Ground-state bootstrap of a triangle of quartic oscillators

On the whole of ℝ³, with ħ = 1, H = ½(p_x² + p_y² + p_z²) + V and
  V = 0.5(x⁴ + y⁴ + z⁴) − (xz + yz) + 2(x − y)².
Bound the ground energy E₀ on both sides.

Bounds, including derived ones, are rounded outwards (lower ones down, upper ones up). Widths, growth factors and percentages come from the printed numbers, and keep two significant digits.

Expanded, V = 0.5x⁴ + 0.5y⁴ + 0.5z⁴ + 2x² − 4xy − xz + 2y² − yz. The ground state is invariant under (x, y, z) → (−x, −y, −z) and (x, y) → (y, x). The partial derivatives of V are
  V_x = 2x³ + 4x − 4y − z
  V_y = 2y³ − 4x + 4y − z
  V_z = 2z³ − x − y
Stationarity, ⟨[H, O]⟩ = 0, gives
  O = xp_x: ⟨p_x²⟩ = 2⟨x⁴⟩ + 4⟨x²⟩ − 4⟨xy⟩ − ⟨xz⟩
  O = zp_z: ⟨p_z²⟩ = 2⟨z⁴⟩ − ⟨xz⟩ − ⟨yz⟩
  O = xp_z − zp_x: −2⟨x³z⟩ + 2⟨xz³⟩ − ⟨x²⟩ − ⟨xy⟩ − 4⟨xz⟩ + 4⟨yz⟩ + ⟨z²⟩ = 0
  O = yp_z − zp_y: −2⟨y³z⟩ + 2⟨yz³⟩ − ⟨xy⟩ + 4⟨xz⟩ − ⟨y²⟩ − 4⟨yz⟩ + ⟨z²⟩ = 0
So E₀ = ⟨ε⟩, with ε = 1.5x⁴ + 1.5y⁴ + 1.5z⁴ + 4x² − 8xy − 2xz + 4y² − 2yz.

Every state has ⟨O†O⟩ ≥ 0, and the ground state also has ⟨O†[H, O]⟩ ≥ 0, as O cannot lower its energy. For O = ∂_x + W, with a polynomial W, these are ⟨P⟩ ≥ 0 and ⟨N⟩ ≥ 0, where
  P = xV_x + W² − W_x, N = ½V_xx − 2WV_x + 0.5|∇W|², and likewise in the other variables.

From below:
  O = ∂_x + 2x − 1.1y − 0.5z: P₁ = 2x⁴ + 8x² − 8.4xy − 3xz + 1.21y² + 1.1yz + 0.25z² − 2
  O = ∂_y − 1.1x + 2y − 0.5z: P₂ = 2y⁴ + 1.21x² − 8.4xy + 1.1xz + 8y² − 3yz + 0.25z² − 2
  O = ∂_z − 0.5x − 0.5y + 1.1z: P₃ = 2z⁴ + 0.25x² + 0.5xy − 2.1xz + 0.25y² − 2.1yz + 1.21z² − 1.1
  ε − 0.5P₁ − 0.5P₂ − 0.5P₃ = 0.5x⁴ + 0.5y⁴ + 0.5z⁴ − 0.73x² + 0.15xy − 0.73y² − 0.855z² + 2.55
This equals 1.5 + Σ vᵀGv, where the positive pivots of G's Gaussian elimination show that it is a sum of squares:
  v = (z², y², x², 1), G = [0.5, 0, 0, −0.4275; 0, 0.5, 0, −0.405; 0, 0, 0.5, −0.405; −0.4275, −0.405, −0.405, 1.05], pivots ≈ 0.50, 0.50, 0.50, 0.028
  v = (y, x), G = [0.08, 0.075; 0.075, 0.08], pivots ≈ 0.080, 0.0097
Hence E₀ ≥ 1.5.

From above:
  O = ∂_x + 2.9x − 0.2y − 0.2z: N₄ = −11.6x⁴ + 0.8x³y + 0.8x³z − 20.2x² + 24.8xy + 7.4xz − 1.6y² − 2yz − 0.4z² + 6.245
  O = ∂_y − 0.2x + 2.9y − 0.2z: N₅ = 0.8xy³ − 11.6y⁴ + 0.8y³z − 1.6x² + 24.8xy − 2xz − 20.2y² + 7.4yz − 0.4z² + 6.245
  O = ∂_z − 0.2x − 0.2y + 2.4z: N₆ = 0.8xz³ + 0.8yz³ − 9.6z⁴ − 0.4x² − 0.8xy + 4.8xz − 0.4y² + 4.8yz + 3z² + 2.92
  −ε − 0.16N₄ − 0.16N₅ − 0.19N₆ = 0.356x⁴ − 0.128x³y − 0.128x³z − 0.128xy³ − 0.152xz³ + 0.356y⁴ − 0.128y³z − 0.152yz³ + 0.324z⁴ − 0.436x² + 0.216xy + 0.224xz − 0.436y² + 0.224yz − 0.442z² − 2.5532
This equals −3.07 + vᵀGv:
  v = (z², yz, y², xz, xy, x², 1), G = [0.324, −0.076, −0.025, −0.076, −0.0208, −0.025, −0.221; −0.076, 0.05, −0.064, 0.0208, 0.0135, −0.0135, 0.112; −0.025, −0.064, 0.356, −0.0135, −0.064, −0.024, −0.218; −0.076, 0.0208, −0.0135, 0.05, 0.0135, −0.064, 0.112; −0.0208, 0.0135, −0.064, 0.0135, 0.048, −0.064, 0.108; −0.025, −0.0135, −0.024, −0.064, −0.064, 0.356, −0.218; −0.221, 0.112, −0.218, 0.112, 0.108, −0.218, 0.5168], pivots ≈ 0.32, 0.032, 0.20, 0.031, 0.033, 0.022, 0.018
Hence E₀ ≤ 3.07.

Give weight 1 to x, y and z and weight 2 to each momentum. Both conditions, for all O up to a total weight, and stationarity, for products of two such O, form a semidefinite program in the moments. Its least and greatest ⟨H⟩ bound E₀, and its duals are checked exactly. The width between the bounds is relative to the zero-point energy, E₀ − min V ≈ 3.07.

constraints | free moments | lower | upper | width | seconds
⟨V⟩ with position moments only | 13 | −0.7072 | none | — | 0.03
weight 2, without ⟨O†[H, O]⟩ ≥ 0 | 12 | 1.73 | none | — | 0.04
weight 2 (13 operators) | 12 | 1.73 | 2.93 | 0.39 | 0.07
weight 3 (32 operators) | 32 | 2.3547 | 2.453 | 0.032 | 0.1
weight 4 (71 operators) | 65 | 2.362061 | 2.3642 | 7.0×10⁻⁴ | 0.9
weight 5 (140 operators) | 129 | 2.36214415 | 2.3621530 | 2.9×10⁻⁶ | 9
weight 6 (259 operators) | 225 | 2.36214444 | 2.36214447 | 9.8×10⁻⁹ | 84

Trial states give E₀ ≤ 2.69 (Hartree product) and E₀ ≤ 2.36214446 (24 oscillator states a variable). The bootstrap's upper bound passes the first at weight 3.

With constraints left out at weight 4, each bound's distance from the opposite end of the best interval, [2.36214444, 2.36214446], grows by the factor in brackets:

restriction | lower | upper
momenta appear in no product | 2.348 (×170) | 2.70 (×160)
no product of two momenta | 2.36162 (×6.3) | 2.3657 (×1.7)
no O above weight 2 mixes variables | 2.3592 (×35) | 2.390 (×14)
⟨O†O⟩ only without momenta | 2.22 (×1700) | 2.421 (×29)
⟨O†O⟩ only to weight 3 | 2.3586 (×42) | 2.402 (×19)

The same constraints bound other means. The further columns are uncertified.

mean of | certified at weight 4 | a loose optimum at weight 2, without ⟨O†[H, O]⟩ ≥ 0 | Hartree product state
x² | [0.3356, 0.3373] | 0.64 | 0.22
z² | [0.4453, 0.4484] | 0.88 | 0.36
xy | [0.1764, 0.1781] | 0.48 | 0 within 10⁻⁴
yz | [0.1465, 0.1490] | 0.49 | 0 within 10⁻⁴
x⁴ | [0.3041, 0.3061] | 0.41 | 0.14
p_x² | [1.0988, 1.1001] | 0.98 | 1.15

O = 0.88x + 0.88y + z − 0.03x³ − 0.06x²y − 0.08x²z − 0.06xy² − 0.03y³ − 0.08y²z has zero mean, ⟨O[H, O]⟩ ≤ 1.0823 and ⟨O²⟩ ≥ 1.5071, so E₁ − E₀ ≤ 0.719 (diagonalization gives 0.705). The variance of x is at least 0.335, so the dipole sum rule makes its polarizability at least 4 × 0.335² ≥ 0.448. A Gaussian with variances 0.22, 0.22 and 0.35 gives E₀ ≤ 2.703, above the best upper bound by 11% of the zero-point energy.